A few dressed operators in place of all of T1 and T2: 8 electrons in 8 orbitals of the molecule C=[SiH]O with its Si–O–H7 angle at 85°

The molecule CH₄OSi (SMILES C=[SiH]O), with its Si–O–H7 angle set to 85°. Bond lengths in Å: C–Si 1.75; Si–O 1.63; Si–H6 1.44. We keep 8 electrons in 8 localized RHF/def2-SVP orbitals, and freeze the other 24. Filled in the mean field: 1 = σ(Si–O), 2 = σ(C–Si), 3 = σ(Si–H6), 4 = π(C–Si). Empty: 5 = π*(C–Si), 6 = σ*(Si–O), 7 = σ*(Si–H6), 8 = σ*(C–Si).

H = Σ h_pq E_pq + ½ Σ (pq|rs)(E_pq E_rs − δ_qr E_ps), where E_pq = a_p†a_q + b_p†b_q, and a and b annihilate up and down electrons. Our bounds are for this finite model, defined by these rounded integrals, with h_pq = h_qp, (pq|rs) = (qp|rs) = (rs|pq) and all others zero. Repulsion integrals under 15 were replaced by their mean field. All energies are in millihartree.
h11 = −3172, h22 = −3152, h33 = −2772, h44 = −2435, h55 = −2332, h66 = −2274, h77 = −2153, h88 = −2318, h12 = −40, h13 = −115, h16 = −23, h17 = −14, h18 = 7, h23 = −68, h26 = −32, h27 = −1, h28 = −26, h36 = −49, h37 = −162, h38 = 56, h45 = 37, h67 = 7, h68 = 46, h78 = 97
(11|11) = 798, (11|22) = 254, (11|33) = 294, (11|44) = 220, (11|55) = 299, (11|66) = 476, (11|77) = 335, (11|88) = 287, (22|22) = 615, (22|33) = 262, (22|44) = 436, (22|55) = 378, (22|66) = 324, (22|77) = 288, (22|88) = 518, (33|33) = 599, (33|44) = 229, (33|55) = 290, (33|66) = 320, (33|77) = 519, (33|88) = 273, (44|44) = 402, (44|55) = 348, (44|66) = 268, (44|77) = 245, (44|88) = 398, (55|55) = 355, (55|66) = 312, (55|77) = 300, (55|88) = 370, (66|66) = 400, (66|77) = 336, (66|88) = 327, (77|77) = 496, (77|88) = 293, (88|88) = 483
(16|16) = 86, (17|17) = 23, (24|24) = 59, (25|25) = 18, (26|26) = 19, (28|28) = 110, (35|35) = 20, (36|36) = 22, (37|37) = 117, (45|45) = 93, (48|48) = 25, (56|56) = 18, (57|57) = 23, (58|58) = 31, (67|67) = 32, (68|68) = 29
(11|13) = 18, (11|16) = −132, (11|17) = −58, (11|18) = 23, (11|26) = 32, (11|28) = −42, (11|36) = 41, (11|37) = 41, (11|38) = 16, (11|45) = −51, (11|67) = 87, (11|68) = −34, (11|78) = 27, (22|16) = 28, (22|18) = −15, (22|27) = −34, (22|28) = 73, (22|36) = −17, (22|37) = 44, (22|38) = −33, (22|45) = 53, (22|67) = −34, (33|16) = 29, (33|17) = 36, (33|26) = −16, (33|27) = 35, (33|28) = −38, (33|37) = −73, (33|38) = 22, (33|45) = −56, (33|68) = 33, (44|16) = 20, (44|27) = −18, (44|28) = 56, (44|37) = 32, (44|38) = −22, (44|45) = 69, (44|67) = −20, (55|16) = 15, (55|28) = 18, (55|37) = 40, (55|45) = 17, (66|16) = −28, (66|17) = −16, (66|28) = −39, (66|37) = 42, (66|45) = −41, (66|67) = 22, (66|68) = −16, (77|16) = 19, (77|17) = 27, (77|27) = 27, (77|28) = −37, (77|37) = −64, (77|45) = −51, (77|68) = 18, (88|16) = 22, (88|27) = −23, (88|28) = 67, (88|37) = 41, (88|38) = −24, (88|45) = 46, (88|67) = −20
(16|17) = 39, (16|67) = −20, (24|58) = 37, (25|48) = 20, (26|68) = −20, (28|45) = 76, (35|57) = 19, (36|67) = 20

Can we bound the energy E of the lowest singlet to within 0.7 with a few well-chosen sums of cubic operators? The variational 2-RDM (two-electron reduced density matrix) lower bound, or bootstrap, is a semidefinite program. Its unknowns are the one- and two-body moments (expectation values), and it minimizes ⟨H⟩ under conditions that the true state meets. The moments that it finds, the minimizer, need not be those of any state. They can be taken real, and averaged over spin rotations and the changes of orbitals' signs that leave H unchanged. We start with the sum rules ⟨N⟩ = 8, ⟨E_pq N⟩ = 8⟨E_pq⟩ and ⟨S²⟩ = 0, and with ⟨O†O⟩ ≥ 0 for every O that removes two electrons (the P condition), adds two (Q) or moves one (G). The three-index conditions T1 and T2 are large, so we impose them only on a few chosen operators, such as eigenvectors of their matrices at the current minimizer. Each can give a separate inequality, or a row of a small matrix, which covers their combinations too. At each step we try further conditions, shortlist them by their results, and from that list keep the cheapest that meets the target, or else the cheapest that gains at least nine tenths as much as the best.

For orbital 1, say, α1 = a1†a1, β1 = b1†b1, α1′ = 1 − α1, n1 = E11, m1 = 2 − n1, S1 is its spin, and z1 and d1 project on zero and double occupation. A configuration lists the number of electrons in each orbital. The upper bound comes from a truncated configuration-interaction (CI) trial state, here multireference CISD (up to two electrons moved from 22220000, 22202000 or 21211001), at −14038.71. Its main configurations, with their weights rounded down, are 22220000 94.7%, 22202000 2.4%, 21211001 1.0%, 22020020 0.66%, 20220002 0.36%, 02220200 0.21%. We build several such states with the help of full CI, which is affordable here, and pick one with a small error. Full CI also guides the search, by showing how much is left to gain. Numbers are computed in floating point unless they are called proved. Proved bounds are rounded outwards. Unproved energies and gains can be off by 1 in their last digit, as we round them so that they add up. Working uses the printed numbers, an expectation value given without working uses the unrounded moments, and a 0 may be a small number rounded.

Step 1. P, Q and G give −14045.38, which leaves a gap of 6.67. We show a few of the moments, rounded, in units of 10⁻⁴. We mostly pick ones that differ a lot from the trial state's, or that a test below depends on.
moment | meaning | trial state | minimizer
m1m4 | holes in σ(Si–O) times holes in π(C–Si) | 5 | 213
m1n5 | holes in σ(Si–O) times electrons in π*(C–Si) | 5 | 210
m2n8 | holes in σ(C–Si) times electrons in σ*(C–Si) | 262 | 354
m3m4 | holes in σ(Si–H6) times holes in π(C–Si) | 12 | 231
n5n8 | electrons in π*(C–Si) times electrons in σ*(C–Si) | 118 | 219
E73² | a pair from σ(Si–H6) to σ*(Si–H6) | −1643 | −1826
E82E54 | electrons from σ(C–Si) to σ*(C–Si) and from π(C–Si) to π*(C–Si) | −1753 | −1880
Against the trial state, the minimizer changes the terms of H that move no electrons by +11.7. Among the others, it saves most on moving two electrons from σ(C–Si) and π(C–Si) to π*(C–Si) and σ*(C–Si) (−2.4), then a pair from σ(Si–H6) to σ*(Si–H6) (−2.1), then a pair from σ(C–Si) to σ*(C–Si) (−2.1).
With K = n5 + n6 + n7 + n8 electrons excited, ⟨K(K − 1)⟩/⟨K⟩ would be 1 for double excitations alone. It is 1.05 in the trial state and 2.42 in the minimizer, whose excitations come in larger bunches.

Erdahl's T1 condition is ⟨O†O + OO†⟩ ≥ 0 for any sum O of products of three annihilators. The three-body terms cancel. T2 is like T1, but for products of a creator followed by two annihilators.
We count one eigenvector for each spin multiplet, and mark the quartets with a star. T1's lowest eigenvalues are −54, −50, −47, −46, −45, −41, −40, −39, −36, −36. T2's lowest eigenvalues are −158, −153, −112, −108, −93, −88, −73, −71, −70, −69. The lowest eigenvector of T2 begins 0.41 b5†b5b4 + 0.37 a5†a5b4 + 0.34 a4†b4a4 + 0.21 b8†b5b2 + 0.20 a4†b5a5. These terms carry 50% of its weight, and on their own give ⟨O†O + OO†⟩ = 942, so the small terms are what makes it negative.

To find the numbered tests, we scan thousands of simple three-index inequalities at the minimizer, and pick a few that it breaks, favouring short ones with a large estimated gain.

(1) This tests the amplitude for moving a pair from π*(C–Si) to σ*(C–Si) with the T2 operators u = E52a8, v = E82a5 and w = E85a2, writing (u,v) for ⟨u†v + vu†⟩.
(u,u) = ⟨n8 + ½ m2n5 − ½ m2n8 − ½ n5n8 − 2 S2·S5⟩ = 238 + ½(178) − ½(354) − ½(219) − 2(34) = −27.5, which is already impossible
(v,v) = ⟨n5 − ½ m2n5 + ½ m2n8 − ½ n5n8 − 2 S2·S8⟩ = 750 − ½(178) + ½(354) − ½(219) − 2(−54) = 836.5
(w,w) = ⟨n5 − ½ m2n5 + ½ m2n8 − ½ n5n8 − 2 S5·S8⟩ = 750 − ½(178) + ½(354) − ½(219) − 2(−61) = 850.5
(u,v) = ⟨−½ E85²⟩ = −½(109) = −54.5
(u,w) = ⟨−½ E85²⟩ = −½(109) = −54.5
(v,w) = ⟨−½ n5 + ¼ m2n5 − ¼ m2n8 + ¼ n5n8 − S2·S5 + S2·S8 + S5·S8⟩ = −½(750) + ¼(178) − ¼(354) + ¼(219) − 34 + (−54) + (−61) ≈ −513
For O = 6u + v + w, (O,O) = 36(−27.5) + 836.5 + 850.5 + 12(−54.5) + 12(−54.5) + 2(−513) = −1637, which is impossible. The trial state gives 203.

T2′ extends T2 by letting each of its two squares add its own single annihilators, on any of the same orbitals, to O. Three sets in braces give the orbitals for each of O's three factors. Eigenvectors halfway to the trial state are taken at the mean of its moments and the minimizer's. Hastings's perturbative operators are [T, a_p] for empty p and [T†, a_p] for filled p, where T = ½ Σ (pi|qj) E_pi E_qj/(ε_i + ε_j − ε_p − ε_q), over filled i, j and empty p, q, has the double excitations of first-order perturbation theory, and ε is the diagonal of the Fock matrix.
A condition's cost is its number of Lagrange multipliers: one for an equation or inequality, and r(r + 1)/2 for each spin block with r rows, which makes 6304 for P, Q and G. Its gain is the rise in the bound when we add it and solve again.
To search for good orbitals for a type of condition, we estimate the gains of many choices, solve with up to three of the most promising, and list the best. Other candidates may just take the orbitals of a numbered test. In all we solve with 13 conditions, and list 12.
condition | cost | gain
lowest T1 eigenvector | 1 | 0.26
lowest T2 eigenvector | 1 | 0.88
(1) with any coefficients | 6 | 0.24
8 lowest T1 eigenvectors as separate inequalities | 8 | 1.05
8 lowest T2 eigenvectors as separate inequalities | 8 | 1.65
8 lowest T1 eigenvectors as one matrix | 36 | 1.15
8 lowest T2 eigenvectors as one matrix | 36 | 1.96
8 lowest T2 eigenvectors halfway to the trial state as one matrix | 36 | 2.61
16 lowest T1 eigenvectors as one matrix | 121 | 1.41
T1 on {2,4}{2,5,8}{4,5,8} | 181 | 0.76
T2′ on the commutators [H, a_p] | 300 | 0.00
T2′ on the perturbative operators | 300 | 0.39
We keep the 8 lowest T2 eigenvectors halfway to the trial state as one matrix, and the gap falls to 4.06.

Step 2.
moment | meaning | trial state | minimizer
m1m4 | holes in σ(Si–O) times holes in π(C–Si) | 5 | 128
m1n5 | holes in σ(Si–O) times electrons in π*(C–Si) | 5 | 111
m2n8 | holes in σ(C–Si) times electrons in σ*(C–Si) | 262 | 323
m4n8 | holes in π(C–Si) times electrons in σ*(C–Si) | 139 | 225
E52E84 | electrons from σ(C–Si) to π*(C–Si) and from π(C–Si) to σ*(C–Si) | 55 | −58
⟨K(K − 1)⟩/⟨K⟩ is 1.47, against 1.05 in the trial state.

T1's lowest eigenvalues are −36, −29, −25, −24*, −22, −20, −19, −19, −18, −17. T2's lowest eigenvalues are −46, −44, −42, −39, −38, −35, −34, −32, −31, −31. The lowest eigenvector of T2 begins 0.48 a5†b8a4 + 0.31 b5†b8b4 − 0.24 a8†b8a2 − 0.24 b3†b8b2 − 0.24 a8†b5a4. These terms carry 50% of its weight, and on their own give ⟨O†O + OO†⟩ = 94.

(2) This tests the spins and occupations of σ(C–Si), π(C–Si) and σ*(C–Si) with the T1 operators u = a2a4b8 and v = a2b4a8.
(u,u) = ⟨α2α4β8 + α2′α4′β8′⟩ = ⟨½ n8 + ¼ m2m4 − ¼ m2n8 − ¼ m4n8 + ⅓ S2·S4 − ⅓ S2·S8 − ⅓ S4·S8⟩ = ½(236) + ¼(142) − ¼(323) − ¼(225) + ⅓(−63) − ⅓(−56) − ⅓(40) ≈ 0.8
(v,v) = ⟨α2β4α8 + α2′β4′α8′⟩ = ⟨½ n8 + ¼ m2m4 − ¼ m2n8 − ¼ m4n8 − ⅓ S2·S4 + ⅓ S2·S8 − ⅓ S4·S8⟩ = ½(236) + ¼(142) − ¼(323) − ¼(225) − ⅓(−63) + ⅓(−56) − ⅓(40) = 5.5
(u,v) = ⟨−a4†b8†b4a8⟩ = ⟨⅔ S4·S8⟩ = ⅔(40) ≈ 26.7
For O = u − v, (O,O) = 0.8 + 5.5 − 2(26.7) ≈ −47, which is impossible. The trial state gives 5.1.

We solve with 11 conditions, and list 10.
condition | cost | gain
lowest T1 eigenvector | 1 | 0.21
(2) alone | 1 | 0.08
8 lowest T1 eigenvectors as separate inequalities | 8 | 0.47
8 lowest T2 eigenvectors as separate inequalities | 8 | 0.48
8 lowest T1 eigenvectors as one matrix | 29 | 0.48
8 lowest T2 eigenvectors as one matrix | 36 | 0.57
8 lowest T2 eigenvectors halfway to the trial state as one matrix | 36 | 0.67
T2 on {4,5}†{2}{7,8} | 46 | 0.12
16 lowest T1 eigenvectors as one matrix | 97 | 0.71
8 lowest T2 eigenvectors in one matrix with those kept | 136 | 0.69
We keep the 8 lowest T2 eigenvectors halfway to the trial state as one matrix, and the gap falls to 3.39.

Step 3.
moment | meaning | trial state | minimizer
m4 | holes in π(C–Si) | 643 | 760
n5 | electrons in π*(C–Si) | 637 | 745
m1n7 | holes in σ(Si–O) times electrons in σ*(Si–H6) | 23 | 44
m3n7 | holes in σ(Si–H6) times electrons in σ*(Si–H6) | 281 | 339
E54² | a pair from π(C–Si) to π*(C–Si) | −3127 | −3302
⟨K(K − 1)⟩/⟨K⟩ is 1.36, against 1.05 in the trial state.

T1's lowest eigenvalues are −22, −18, −18, −16, −16, −14, −14, −13, −13, −13. T2's lowest eigenvalues are −31, −29, −28, −28, −26, −25, −24, −23, −22, −22. The lowest eigenvector of T2 begins 0.34 a5†b5a2 − 0.24 a2†b2a2 − 0.22 a4†b5a2 + 0.22 a5†a7b5 − 0.22 b8†b8b2. These terms carry 32% of its weight, and on their own give ⟨O†O + OO†⟩ = 599.

(3) This tests the amplitude for moving an electron from σ*(Si–H6) to σ*(C–Si) with the T1 operators u = a1a3b7 and v = a1a3b8.
(u,u) = ⟨α1α3β7 + α1′α3′β7′⟩ = ⟨½ n7 + ¼ m1m3 − ¼ m1n7 − ¼ m3n7 + ⅓ S1·S3 − ⅓ S1·S7 − ⅓ S3·S7⟩ = ½(181) + ¼(16) − ¼(44) − ¼(339) + ⅓(−1) − ⅓(0) − ⅓(0) ≈ −1.6, which is already impossible
(v,v) = ⟨α1α3β8 + α1′α3′β8′⟩ = ⟨½ n8 + ¼ m1m3 − ¼ m1n8 − ¼ m3n8 + ⅓ S1·S3 − ⅓ S1·S8 − ⅓ S3·S8⟩ = ½(225) + ¼(16) − ¼(59) − ¼(41) + ⅓(−1) − ⅓(2) − ⅓(−3) = 91.5
(u,v) = ⟨b8†b7 − b8†b7α1′ − b8†b7α3′⟩ = ⟨½ E87 − ⅓ E87m1 − ⅓ E87m3 + ⅙ E81E17 + ⅙ E83E37⟩ = ½(−57) − ⅓(12) − ⅓(−40) + ⅙(−1) + ⅙(−24) ≈ −23.3
For O = 4u + v, (O,O) = 16(−1.6) + 91.5 + 8(−23.3) = −120.5, which is impossible. The trial state gives 39. Mixing in 120.5/159.5 ≈ 76% of the trial state would repair it, so alone it can close at most that much of the gap.

We solve with 13 conditions, and list 12.
condition | cost | gain
lowest T1 eigenvector | 1 | 0.10
(3) alone | 1 | 0.05
8 lowest T1 eigenvectors as separate inequalities | 8 | 0.32
8 lowest T2 eigenvectors as separate inequalities | 8 | 0.37
8 lowest T1 eigenvectors halfway to the trial state as one matrix | 29 | 0.45
8 lowest T1 eigenvectors as one matrix | 36 | 0.38
8 lowest T2 eigenvectors as one matrix | 36 | 0.44
T1 on {3}{1,6}{1,7,8} | 81 | 0.17
16 lowest T2 eigenvectors as one matrix | 121 | 0.56
8 lowest T2 eigenvectors in one matrix with those kept | 300 | 0.66
T2′ on the commutators [H, a_p] | 300 | 0.00
T2′ on the perturbative operators | 300 | 0.18
We keep the 8 lowest T2 eigenvectors in one matrix with those kept, and the gap falls to 2.73.

Step 4. The unit is now 10⁻⁵.
moment | meaning | trial state | minimizer
m1n5 | holes in σ(Si–O) times electrons in π*(C–Si) | 48 | 393
m2m4 | holes in σ(C–Si) times holes in π(C–Si) | 1185 | 1441
m2n8 | holes in σ(C–Si) times electrons in σ*(C–Si) | 2616 | 2929
S4·S6 | spin correlation of π(C–Si) and σ*(Si–O) | 0 | −78
E82E54 | electrons from σ(C–Si) to σ*(C–Si) and from π(C–Si) to π*(C–Si) | −17529 | −18279
Against the trial state, the minimizer changes the terms of H that move no electrons by +5.27. Among the others, it saves most on moving two electrons from σ(C–Si) and π(C–Si) to π*(C–Si) and σ*(C–Si) (−1.11), then a pair from σ(Si–H6) to σ*(Si–H6) (−1.08), then a pair from σ(C–Si) to σ*(C–Si) (−0.96).
⟨K(K − 1)⟩/⟨K⟩ is 1.24, against 1.05 in the trial state.

T1's lowest eigenvalues are −118, −115, −113, −96, −90, −85, −81, −80*, −80*, −76. T2's lowest eigenvalues are −188, −175, −165, −163, −161, −161, −158, −153, −152, −145. The lowest eigenvector of T2 begins 0.34 b4†b5b2 − 0.31 b1†b8b2 + 0.29 b3†b8b2 + 0.28 b6†b8b2 + 0.25 a4†a5b2. These terms carry 44% of its weight, and on their own give ⟨O†O + OO†⟩ = 690.

(4) This tests the amplitude for moving two electrons from π(C–Si) and π*(C–Si) to σ(C–Si) and σ*(C–Si) with the T2 operators u = b4†a2a8, v = b2†a2a5 and w = b2†a4a8.
(u,u) = ⟨α2β4′α8 + α2′β4α8′⟩ = ⟨½ m2 − ¼ m2m4 − ¼ m2n8 + ¼ m4n8 + ⅓ S2·S4 + ⅓ S2·S8 + ⅓ S4·S8⟩ = 44
(v,v) = ⟨α2β2′α5 + α2′β2α5′⟩ = ⟨½ m2 − z2 + ⅔ S2·S5⟩ = 696
(w,w) = ⟨β2′α4α8 + β2α4′α8′⟩ = ⟨½ m4 − ¼ m2m4 + ¼ m2n8 − ¼ m4n8 + ⅓ S2·S4 + ⅓ S2·S8 + ⅓ S4·S8⟩ = 3180
(u,v) = ⟨−a8†b2†b4a5⟩ = ⟨−⅓ E24E85 − ⅙ E84E25⟩ = 235
(u,w) = ⟨−a4†b4†b2a2⟩ = ⟨−½ E42²⟩ = −347
(v,w) = ⟨a4†a8†a5a2⟩ = ⟨⅙ E42E85 − ⅙ E82E45⟩ = −1346
For O = 7u − 4v − w, (O,O) = 49(44) + 16(696) + 3180 − 56(235) − 14(−347) + 8(−1346) = −2598, which is impossible. The trial state gives 1657.

We solve with 11 conditions, and list 10.
condition | cost | gain
lowest T1 eigenvector | 1 | 0.09
(4) with any coefficients | 6 | 0.04
8 lowest T1 eigenvectors as separate inequalities | 8 | 0.22
8 lowest T2 eigenvectors as separate inequalities | 8 | 0.22
8 lowest T1 eigenvectors as one matrix | 29 | 0.26
8 lowest T1 eigenvectors halfway to the trial state as one matrix | 29 | 0.24
8 lowest T2 eigenvectors halfway to the trial state as one matrix | 29 | 0.38
8 lowest T2 eigenvectors as one matrix | 36 | 0.24
T2 on {2,4}†{2,4}{5,8} | 172 | 0.04
8 lowest T2 eigenvectors in one matrix with those kept | 528 | 0.36
We keep the 8 lowest T2 eigenvectors halfway to the trial state as one matrix, and the gap falls to 2.35.

Step 5. The unit is now 10⁻⁴.
moment | meaning | trial state | minimizer
m1n5 | holes in σ(Si–O) times electrons in π*(C–Si) | 5 | 47
m2m4 | holes in σ(C–Si) times holes in π(C–Si) | 119 | 137
m2n8 | holes in σ(C–Si) times electrons in σ*(C–Si) | 262 | 290
n5n6 | electrons in π*(C–Si) times electrons in σ*(Si–O) | 4 | 59
E82E54 | electrons from σ(C–Si) to σ*(C–Si) and from π(C–Si) to π*(C–Si) | −1753 | −1843
⟨K(K − 1)⟩/⟨K⟩ is 1.26, against 1.05 in the trial state.

T1's lowest eigenvalues are −11, −10, −9.3, −8.1, −7.7, −7.7, −7.1, −7.0*, −6.8, −6.8. T2's lowest eigenvalues are −17, −16, −15, −14, −14, −14, −14, −13, −13, −13. The lowest eigenvector of T2 begins 0.42 b5†b5b4 + 0.24 a5†a5b4 − 0.23 a7†b7a5 + 0.22 a6†b7a5 + 0.20 b6†b7b5. These terms carry 38% of its weight, and on their own give ⟨O†O + OO†⟩ = 131.

(5) This tests the amplitude for moving two electrons from π(C–Si) and π*(C–Si) to σ(C–Si) and σ*(C–Si) with the T2 operators u = b4†a2a8, v = b2†a2a5 and w = b4†a2a3.
(u,u) = ⟨α2β4′α8 + α2′β4α8′⟩ = ⟨½ m2 − ¼ m2m4 − ¼ m2n8 + ¼ m4n8 + ⅓ S2·S4 + ⅓ S2·S8 + ⅓ S4·S8⟩ = ½(204) − ¼(137) − ¼(290) + ¼(150) + ⅓(−47) + ⅓(−60) + ⅓(26) = 5.75
(v,v) = ⟨α2β2′α5 + α2′β2α5′⟩ = ⟨½ m2 − z2 + ⅔ S2·S5⟩ = ½(204) − 49 + ⅔(25) ≈ 70
(w,w) = ⟨α2α3β4′ + α2′α3′β4⟩ = ⟨½ m4 + ¼ m2m3 − ¼ m2m4 − ¼ m3m4 + ⅓ S2·S3 + ⅓ S2·S4 + ⅓ S3·S4⟩ = ½(662) + ¼(28) − ¼(137) − ¼(28) + ⅓(0) + ⅓(−47) + ⅓(−2) ≈ 280
(u,v) = ⟨−a8†b2†b4a5⟩ = ⟨−⅓ E24E85 − ⅙ E84E25⟩ = −⅓(−70) − ⅙(−5) ≈ 24.2
(u,w) = ⟨−a8†a3α2′ + a8†a3β4′⟩ = ⟨−⅙ E83m2 + ⅓ E83m4 − ⅙ E82E23 − ⅙ E84E43⟩ = −⅙(−3) + ⅓(−84) − ⅙(−3) − ⅙(−38) ≈ −20.7
(v,w) = ⟨−a5†b4†b2a3⟩ = ⟨−⅓ E42E53 − ⅙ E52E43⟩ = −⅓(−7) − ⅙(3) ≈ 1.8
For O = 12u − 4v + w, (O,O) = 144(5.75) + 16(70) + 280 − 96(24.2) + 24(−20.7) − 8(1.8) ≈ −606, which is impossible. The trial state gives 510. So alone it can close at most 606/1116 ≈ 54% of the gap.

We solve with 11 conditions, and list 10.
condition | cost | gain
lowest T1 eigenvector | 1 | 0.04
(5) alone | 1 | 0.01
8 lowest T1 eigenvectors as separate inequalities | 8 | 0.13
8 lowest T2 eigenvectors as separate inequalities | 8 | 0.13
16 lowest T1 eigenvectors as separate inequalities | 16 | 0.15
8 lowest T1 eigenvectors as one matrix | 29 | 0.13
8 lowest T2 eigenvectors as one matrix | 36 | 0.17
8 lowest T2 eigenvectors halfway to the trial state as one matrix | 36 | 0.21
T2 on {2,4}†{2}{3,5,8} | 99 | 0.01
8 lowest T2 eigenvectors in one matrix with those kept | 781 | 0.40
We keep the 8 lowest T2 eigenvectors in one matrix with those kept, and the gap falls to 1.95.

Step 6.
moment | meaning | trial state | minimizer
m1n7 | holes in σ(Si–O) times electrons in σ*(Si–H6) | 23 | 33
m2m3 | holes in σ(C–Si) times holes in σ(Si–H6) | 2 | 37
m2n7 | holes in σ(C–Si) times electrons in σ*(Si–H6) | 6 | 34
m3n7 | holes in σ(Si–H6) times electrons in σ*(Si–H6) | 281 | 310
E52E84 | electrons from σ(C–Si) to π*(C–Si) and from π(C–Si) to σ*(C–Si) | 55 | 130

T1's lowest eigenvalues are −8.6, −7.7, −7.7, −6.5, −6.3, −5.2, −4.5, −4.1, −3.9, −3.6. T2's lowest eigenvalues are −12, −10, −9.8, −9.7, −9.4, −9.3, −8.7, −8.4, −8.1, −8.1. The lowest eigenvector of T2 begins 0.23 a8†b5a5 + 0.22 a3†b7a3 + 0.22 a2†b5a4 − 0.21 a2†a5b4 + 0.21 b3†b7b3. These terms carry 24% of its weight, and on their own give ⟨O†O + OO†⟩ = 1840.

(6) This tests the amplitude for moving an electron from σ*(Si–H6) to σ*(C–Si) with the T1 operators u = a1a3b7, v = a3a7b7 and w = a1a3b8.
(u,u) = ⟨α1α3β7 + α1′α3′β7′⟩ = ⟨½ n7 + ¼ m1m3 − ¼ m1n7 − ¼ m3n7 + ⅓ S1·S3 − ⅓ S1·S7 − ⅓ S3·S7⟩ = ½(169) + ¼(9) − ¼(33) − ¼(310) + ⅓(−1) − ⅓(0) − ⅓(0) ≈ 0.7
(v,v) = ⟨α3α7β7 + α3′α7′β7′⟩ = ⟨½ m3 + d7 − ½ m3n7⟩ = ½(166) + 76 − ½(310) = 4
(w,w) = ⟨α1α3β8 + α1′α3′β8′⟩ = ⟨½ n8 + ¼ m1m3 − ¼ m1n8 − ¼ m3n8 + ⅓ S1·S3 − ⅓ S1·S8 − ⅓ S3·S8⟩ = ½(208) + ¼(9) − ¼(15) − ¼(32) + ⅓(−1) − ⅓(1) − ⅓(−2) = 94.5
(u,v) = ⟨a7†a1α3′ − a7†a1β7⟩ = ⟨−½ E71n7 + ⅙ E71m3 + ⅙ E73E31⟩ = −½(−1) + ⅙(6) + ⅙(3) = 2
(u,w) = ⟨b8†b7 − b8†b7α1′ − b8†b7α3′⟩ = ⟨½ E87 − ⅓ E87m1 − ⅓ E87m3 + ⅙ E81E17 + ⅙ E83E37⟩ = ½(−46) − ⅓(1) − ⅓(−37) + ⅙(−4) + ⅙(−20) = −15
(v,w) = ⟨−a7†b7†b8a1⟩ = ⟨−½ E71E78⟩ = −½(2) = −1
For O = 7u − 2v + w, (O,O) = 49(0.7) + 4(4) + 94.5 − 28(2) + 14(−15) − 4(−1) ≈ −117, which is impossible. The trial state gives 58.

We solve with 11 conditions, and list 10.
condition | cost | gain
lowest T1 eigenvector | 1 | 0.04
(6) with any coefficients | 6 | 0.01
8 lowest T1 eigenvectors as separate inequalities | 8 | 0.09
8 lowest T2 eigenvectors as separate inequalities | 8 | 0.16
16 lowest T1 eigenvectors as separate inequalities | 16 | 0.11
8 lowest T1 eigenvectors as one matrix | 36 | 0.12
8 lowest T2 eigenvectors as one matrix | 36 | 0.18
8 lowest T2 eigenvectors halfway to the trial state as one matrix | 36 | 0.19
T2 on {2,4}†{2}{3,5,7,8} | 172 | 0.01
8 lowest T2 eigenvectors in one matrix with those kept | 1129 | 0.29
We keep the 8 lowest T2 eigenvectors in one matrix with those kept, and the gap falls to 1.66.

We stop here, at our limit of six steps.

These six additions cost 2311, and fall short of the target. Leaving out each addition in turn would lose 0.00, 0.00, 0.00, 0.00, 0.00 and 0.29. For comparison, P, Q and G would leave 2.24 with all of T1 at a cost of 15792, or 0.43 with all of T2′ at a cost of 164856.

For the conditions that we kept, the Lagrange multipliers write H as a constant plus terms with nonnegative expectation values (a sum-of-squares certificate, too long to print). Rounding them and the trial state, checking in exact arithmetic and rounding the result outwards proves −14040.37 ≤ E ≤ −14038.70.
Evaluating the certificate in the trial state shows where the remaining gap is, rounded so as to add up: 0.16 in P, 0.14 in Q, 0.45 in G, 0.13 in step 5's addition and 0.78 in step 6's addition. The other conditions have under 0.01 each. Full CI gives −14039.02, so 0.31 of the gap is the trial state's own error.